A quantum dot of 15 unit cubes in three layers

Layer 1:
· · · · ·
A · · · ·
B · · · ·

Layer 2:
· · C · ·
D E F G ·
H I J K L

Layer 3:
· · M · ·
· · N · ·
· · O · ·

Layers are stacked along z, with x to the right and y up the page. Bound the lowest eigenvalue λ of the continuum −∇² in the union of A to O, with ψ = 0 on its surface. Is the seven-point finite-difference eigenvalue a bound here?

Bounds are rounded outwards (lower ones down, upper ones up). Gaps come from the printed bounds.

Enlarging the dot lowers λ, so the enclosing 5×3×3 box gives λ ≥ π²(1/25 + 1/9 + 1/9) ≥ 2.588. The ball of the same volume 15, with a radius just under 1.5300, lies lower too (Faber–Krahn), so λ ≥ π²/1.5300² ≥ 4.216. Along a wall-to-wall chord of length ℓ, the kinetic energy is at least π²/ℓ² per unit probability. Summed over the axis-parallel chords through a point, 1/ℓ² is 1/25 + 1/9 + 1/4 = 361/900 in J; 1/16 + 1/9 + 1/4 = 61/144 in F; 1/25 + 1/4 + 1/4 = 27/50 in H; 1/16 + 1/4 + 1/4 = 9/16 in D; 1/25 + 1/4 + 1 = 129/100 in I and K; 1/16 + 1/4 + 1 = 21/16 in E and G; and no less in A, B, C, L, M, N and O. So λ ≥ 361π²/900 ≥ 3.958.

A plane section, which costs at least its own lowest level (certified separately), can replace two of the chords. Each cube then pays for its section and for the chord normal to it.

normal | sections and their lower bounds | a cheapest cube | λ ≥
x | CFJMNO 3.56; ABDH 4.93; EI, GK 12.33; L 19.73 | J: 3.56 + π²/25 | 3.95
y | BHIJKLO 7.94; ADEFGN 7.99; CM 12.33 | J: 7.94 + π²/9 | 9.03
z | CDEFGHIJKL 2.85; MNO 10.96; AB 12.33 | C: 2.85 + π²/4 | 5.31

The inscribed 4×2×1 box DEFGHIJK gives λ ≤ 21π²/16 ≤ 12.96. A better trial state mixes the normalized ground states of three boxes, each extended by zero: u₁ on DEFGHIJK (4×2×1, level 12.96), u₂ on CFJMNO (1×3×2, level 13.44) and u₃ on ABDH (1×2×2, level 14.81). Where they overlap, (∫uᵢuⱼ, ∫∇uᵢ·∇uⱼ) is (0.281, 1.18) for u₁u₂; (0.144, 0.800) for u₁u₃. These are rounded to the safe side, and ψ = 5u₁ + 4u₂ + u₃ has ∫ψ² ≥ 54.68 and ∫|∇ψ|² ≤ 609.05, so λ ≤ 11.14.

Hersch's method gives each shared face its own number p, and adds p∫ψ² over that face to the energy on one side and −p∫ψ² on the other, which changes nothing in total. Each cube then separates into intervals with these Robin coefficients at their ends (∞ at walls), and λ is at least the lowest cube's level. The table gives each interval's two coefficients and its ground state, with rounded constants and coordinates measured within the cube, and adds up the exact levels, each rounded down.

cube | x ends: ground state | y | z | level ≥
A | (∞, ∞): sin(πx) | (−0.1, ∞): sin(1.50(1−y)) | (∞, −1.8): sinh(1.68z) | 9.86 + 2.26 − 2.82 = 9.30
B | (∞, ∞): sin(πx) | (∞, 0.1): sin(1.63y) | (∞, −1.9): sinh(1.80z) | 9.86 + 2.66 − 3.24 = 9.28
C | (∞, ∞): sin(πx) | (−2.1, ∞): sinh(2.03(1−y)) | (∞, 0.7): sin(1.92z) | 9.86 − 4.12 + 3.68 = 9.42
D | (∞, −0.3): sin(1.35x) | (0, ∞): cos(πy/2) | (1.8, ∞): sin(2.25(1−z)) | 1.82 + 2.46 + 5.04 = 9.32
E | (0.3, −1.8): cosh(1.86x + 0.16) | (0.3, ∞): sin(1.74(1−y)) | (∞, ∞): sin(πz) | −3.48 + 3.03 + 9.86 = 9.41
F | (1.8, 2): cos(1.69x − 0.82) | (0.3, 2.1): sin(1.26(1−y) + 0.54) | (∞, 1.5): sin(2.17z) | 2.84 + 1.59 + 4.72 = 9.15
G | (−2, ∞): sinh(1.92(1−x)) | (0.3, ∞): sin(1.74(1−y)) | (∞, ∞): sin(πz) | −3.67 + 3.03 + 9.86 = 9.22
H | (∞, −0.4): sin(1.26x) | (∞, 0): sin(πy/2) | (1.9, ∞): sin(2.27(1−z)) | 1.59 + 2.46 + 5.14 = 9.19
I | (0.4, −1.5): cosh(1.58x + 0.26) | (∞, −0.3): sin(1.35y) | (∞, ∞): sin(πz) | −2.50 + 1.82 + 9.86 = 9.18
J | (1.5, 1.6): cos(1.56x − 0.77) | (∞, −0.3): sin(1.35y) | (∞, 1.7): sin(2.22z) | 2.44 + 1.82 + 4.94 = 9.20
K | (−1.6, 3.2): sinh(1.55(1−x) + 0.53) | (∞, −0.3): sin(1.35y) | (∞, ∞): sin(πz) | −2.41 + 1.82 + 9.86 = 9.27
L | (−3.2, ∞): sinh(3.19(1−x)) | (∞, ∞): sin(πy) | (∞, ∞): sin(πz) | −10.18 + 9.86 + 9.86 = 9.54
M | (∞, ∞): sin(πx) | (−1.4, ∞): sinh(1.14(1−y)) | (−0.7, ∞): sin(0.921(1−z)) | 9.86 − 1.31 + 0.84 = 9.39
N | (∞, ∞): sin(πx) | (0.3, 1.4): cos(1.14y − 0.26) | (−1.5, ∞): sinh(1.29(1−z)) | 9.86 + 1.30 − 1.66 = 9.50
O | (∞, ∞): sin(πx) | (∞, −0.3): sin(1.35y) | (−1.7, ∞): sinh(1.55(1−z)) | 9.86 + 1.82 − 2.42 = 9.26

Hence λ ≥ 9.15, set by F, which beats the planes' 9.03. Subdividing tightens this. Each row below uses the optimal p on its grid for the lower bound, and Rayleigh–Ritz with piecewise triquadratic functions for the upper one. Graded parts grow as 1:3:5 from both ends.

parts per side | numbers p | functions | lower | upper | gap/upper | time
1 | 20 | 41 | 9.26 | 10.29 | 10% | 10 ms
2 equal | 260 | 603 | 9.39 | 10.13 | 7.3% | 50 ms
4 equal | 2480 | 6167 | 9.68 | 10.05 | 3.7% | 0.6 s
4 graded | 2480 | 6167 | 9.78 | 10.03 | 2.5% | 0.6 s
6 graded | 8820 | 22451 | 9.88 | 10.01 | 1.3% | 4.7 s

On a box, the seven-point Laplacian always underestimates λ. On this region it gives, in floating point:

spacing | inner points | eigenvalue | verdict
1/2 | 41 | 9.78 | too low
1/3 | 212 | 10.11 | too high
1/4 | 603 | 10.16 | too high
1/6 | 2405 | 10.14 | too high
1/8 | 6167 | 10.11 | too high

It errs on both sides, so it is no bound of either kind.